Weighted clusters for the spin-1/2 Heisenberg model in a field on the pendant-spin kagome lattice, J = (1, 1), h = 0.8

Spins 1/2 sit on the infinite kagome lattice with one extra site hanging from every site. Its 2D cell has six sites (A1 to A3, B1 to B3), and A2(0,1) is A2 shifted by (0,1) cells. Each cell's nine bonds form two symmetry classes:
class 1, J₁ = 1: A1–A2, A1–A2(0,1), A1–A3, A1–A3(−1,1), A2–A3, A2–A3(−1,0) (making a connected net)
class 2, J₂ = 1: A1–B1, A2–B3, A3–B2 (to the pendant sites, making dimers)
H = Σ J Sᵢ·Sⱼ − h Σ Sᶻᵢ counts each bond once, with h = 0.8 and ħ = 1. Bound the ground-state energy per site, e.

Bounds are rounded outwards (lower ones down, upper ones up), and the levels in the term-by-term sum down. Unless stated otherwise, gaps and percentages come from the printed numbers.

Let c₁, c₂ be the means of ⟨S·S⟩ over each class and m(A), m(B) those of ⟨Sᶻ⟩ over each letter's sites. Then e = c₁ + 0.5 c₂ − 0.4 m(A) − 0.4 m(B). Let each bond take the field 0.16 |J| from an A site and 0.8 |J| from a B site. One bond splits by its total Sᶻ, with levels −0.75, 0.25, 0.09, 0.41 in class 1; −0.25 ± √0.3524, −0.23, 0.73 in class 2. Term by term, e ≥ −0.75 − (1/2) × 0.8437 > −1.1719.

Any state bounds e from above. These repeat a unit along the given cell vectors, perhaps with commuting or disjoint gates on top, so that interval arithmetic can evaluate them on the infinite lattice.
optimized unit | repeated by | e ≤
six unentangled spins | (1,0) (0,1) | −0.3663
six spins with 9 commuting gates exp(−iθSᶻSᶻ), one a bond, in local axes | (1,0) (0,1) | −0.4517
two 12-site clusters | (2,−2) (1,1) | −0.4562
two 12-site clusters joined by four 4-site gates | (2,0) (0,2) | −0.4723

For Anderson's cluster bound, spread one cell's total couplings, 6 for c₁, 3 for c₂, −2.4 for m(A) and −2.4 for m(B), over the matching terms in a cluster, to make an operator W. Averaged over its symmetry copies, ⟨W⟩ = 6e in the ground state, so e ≥ λ/6 for its lowest eigenvalue λ. The weights can be tuned, and other terms added with weights that cancel over equivalent places, since neither changes that average. These are six of 43 clusters tried with tuned weights, each the best trade-off of bound and simplicity in its size range, except V, picked as a weaker contrast:
I, a class-1 triangle with two of its nine neighbours: A1, A2, A3, B1, B2
II, A1 with its five neighbours and one further site: A1, A2, A3, A2(0,1), A3(−1,1), B1, B2(−1,1)
III, A1 with its five neighbours and three further sites: A1, A2, A3, A2(0,1), A3(−1,1), B1, B2(−1,1), B2, B3
IV, a class-1 triangle with its nine neighbours: A1, A2, A3, B1, B2, B3, A1(0,−1), A2(1,0), A2(0,1), A3(−1,0), A1(1,−1), A3(−1,1)
V, a class-1 hexagon with six of its twelve neighbours: A1, A3, A2(1,0), A1(1,0), A3(0,1), A2(0,1), B1, B2, B1(1,0), B2(0,1), B3(1,0), B3(0,1)
VI, a class-1 triangle with its nine neighbours and two further sites: A1, A2, A3, B3, A1(0,−1), A3(−1,0), A1(1,−1), A3(−1,1), A2(1,0), A2(0,1), B1, B2, B1(1,−1), B2(−1,1)

The table has certified lower bounds on e, with the number of free weights in brackets. The gap is from a row's best bound to the best trial state's energy, relative to that energy's magnitude, 0.4723.
cluster | sites | bonds by class | equal weights | tuned weights | added pair terms | added three-site terms | gap | seconds
I | 5 | 3+2 | −0.6175 | −0.5522 (2) | −0.5460 (6) | −0.5441 (12) | 15% | 0.1
II | 7 | 6+2 | −0.6415 | −0.5219 (11) | −0.5155 (37) | −0.5092 (109) | 7.8% | 0.7
III | 9 | 6+4 | −0.5620 | −0.5148 (15) | −0.5075 (67) | not run | 7.5% | 0.9
IV | 12 | 12+3 | −0.5970 | −0.5073 (3) | −0.5042 (9) | −0.4992 (27) | 5.7% | 5
V | 12 | 6+6 | −0.6950 | none free | none free | none free | 47% | 0.5
VI | 14 | 12+5 | −0.5859 | −0.5051 (14) | −0.5006 (76) | not run | 6.0% | 30
On IV, tuned weights close 72% of the gap from −0.5970, added pair terms 2.5% and added three-site terms 4.0%. The 9 sites of III beat the 12 of V by 0.1875.

Number the sites of IV from 1 to 12. Each row's terms share its weight evenly.
for | terms | equal weight | mean in a ground state of that W | tuned weight
c₁ | 1–2, 1–3, 2–3 | 1.5 | −0.030 | 3.31
c₁ | 1–9, 1–12, 2–7, 2–10, 3–8, 3–11 | 3 | −0.240 | 2.14
c₁ | 7–10, 8–11, 9–12 | 1.5 | −0.083 | 0.55
c₂ | 1–4, 2–6, 3–5 | 3 | −0.567 | 3
m(A) | 1, 2, 3 | −0.8 | −0.198 | −2.27
m(A) | 7, 8, 9, 10, 11, 12 | −1.6 | 0.289 | −0.13
m(B) | 4, 5, 6 | −2.4 | 0.286 | −2.4
Equal weights let c₁ be −0.240 on 1–9 but −0.030 on the equivalent 1–2. Tuning gives these two terms the weights 0.36 and 1.1, and both means become −0.194 in a mixture of the tuned W's lowest states. For total Sᶻ = −1, 0, 1, 2, 3, W's lowest levels are −2.8777, −3.0262, −3.0443, −3.0364, −3.0079, and no other sector goes below the least of them. With these rounded weights, interval Cholesky factorization proves W ≥ −3.0443, so e ≥ −0.5074. The table's −0.5073 comes from a separate certificate, with the weights tuned to seven decimals.

That optimum still tells apart operators that the lattice makes equivalent. Added terms equalize the sets (a), (b) and (c) in turn, each the best of up to four tried, using four of the six further free weights.
set | added terms | mean just before its turn | weight
(a) | Sᶻ₁Sᶻ₅, Sᶻ₁Sᶻ₆, Sᶻ₂Sᶻ₄, Sᶻ₂Sᶻ₅, Sᶻ₃Sᶻ₄, Sᶻ₃Sᶻ₆ | 0.009 | 1.56
(a) | Sᶻ₆Sᶻ₇, Sᶻ₅Sᶻ₈, Sᶻ₄Sᶻ₉, Sᶻ₆Sᶻ₁₀, Sᶻ₅Sᶻ₁₁, Sᶻ₄Sᶻ₁₂ | −0.010 | −1.56
(b) | SˣSˣ + SʸSʸ on 1–2, 1–3, 2–3 | −0.137 | −1.57
(b) | SˣSˣ + SʸSʸ on 1–9, 1–12, 2–7, 2–10, 3–8, 3–11 | −0.139 | 1.26
(b) | SˣSˣ + SʸSʸ on 7–10, 8–11, 9–12 | −0.121 | 0.31
(c) | SˣSˣ + SʸSʸ on 1–5, 1–6, 2–4, 2–5, 3–4, 3–6 | 0.072 | −0.37
(c) | SˣSˣ + SʸSʸ on 4–9, 4–12, 5–8, 5–11, 6–7, 6–10 | 0.081 | 0.37
The seven earlier weights are now 4.29, 1.42, 0.29, 3, −2.9, 0.5, −2.4. With this rounding, W ≥ −3.0250, so e ≥ −0.5042, a gain of 0.0032. With unrounded weights, the three steps bring 82.6%, 9.7% and 7.7% of the gain.

The best lower bound is the table's entry for IV with added three-site terms, whose certificate isn't printed. So −0.4992 ≤ e ≤ −0.4723, which is 0.1060 to 0.1329 below the unentangled state's −0.3663.
uncertified mean | optimum of cluster IV | best trial state | difference × coefficient in e
c₁ | −0.1975 | −0.1641 | 0.0334
c₂ | −0.3149 | −0.3691 | −0.0271
m(A) | 0.0186 | 0.0203 | −0.0007
m(B) | 0.3418 | 0.2889 | 0.0212
The last column adds up to 0.0268, which differs from cluster IV's gap of 0.0269 owing to rounding.

Retuning cluster IV, without added terms, at other values of h gives these bounds, beside its uncertified means:
h | e ≥ | c₁ | c₂ | m(A) | m(B)
0.2 | −0.4646 | −0.16 | −0.61 | −0.002 | 0.03
0.4 | −0.4696 | −0.16 | −0.58 | 0.003 | 0.08
0.6 | −0.4831 | −0.18 | −0.49 | 0.01 | 0.18
1 | −0.5465 | −0.21 | −0.23 | 0.05 | 0.39
1.2 | −0.5935 | −0.21 | −0.18 | 0.07 | 0.42
1.6 | −0.7081 | −0.19 | −0.03 | 0.15 | 0.47
Used as a trial state at another h, the original ground state has energy e + (−0.5 m(A) − 0.5 m(B))(h − 0.8), which can't be below that row's bound. Since e ≤ −0.4723, h = 1.6 gives 0.5 m(A) + 0.5 m(B) ≤ (−0.7081 + 0.4723)/(−0.8) ≤ 0.295 and h = 0.2 gives 0.5 m(A) + 0.5 m(B) ≥ (−0.4646 + 0.4723)/0.6 ≥ 0.012.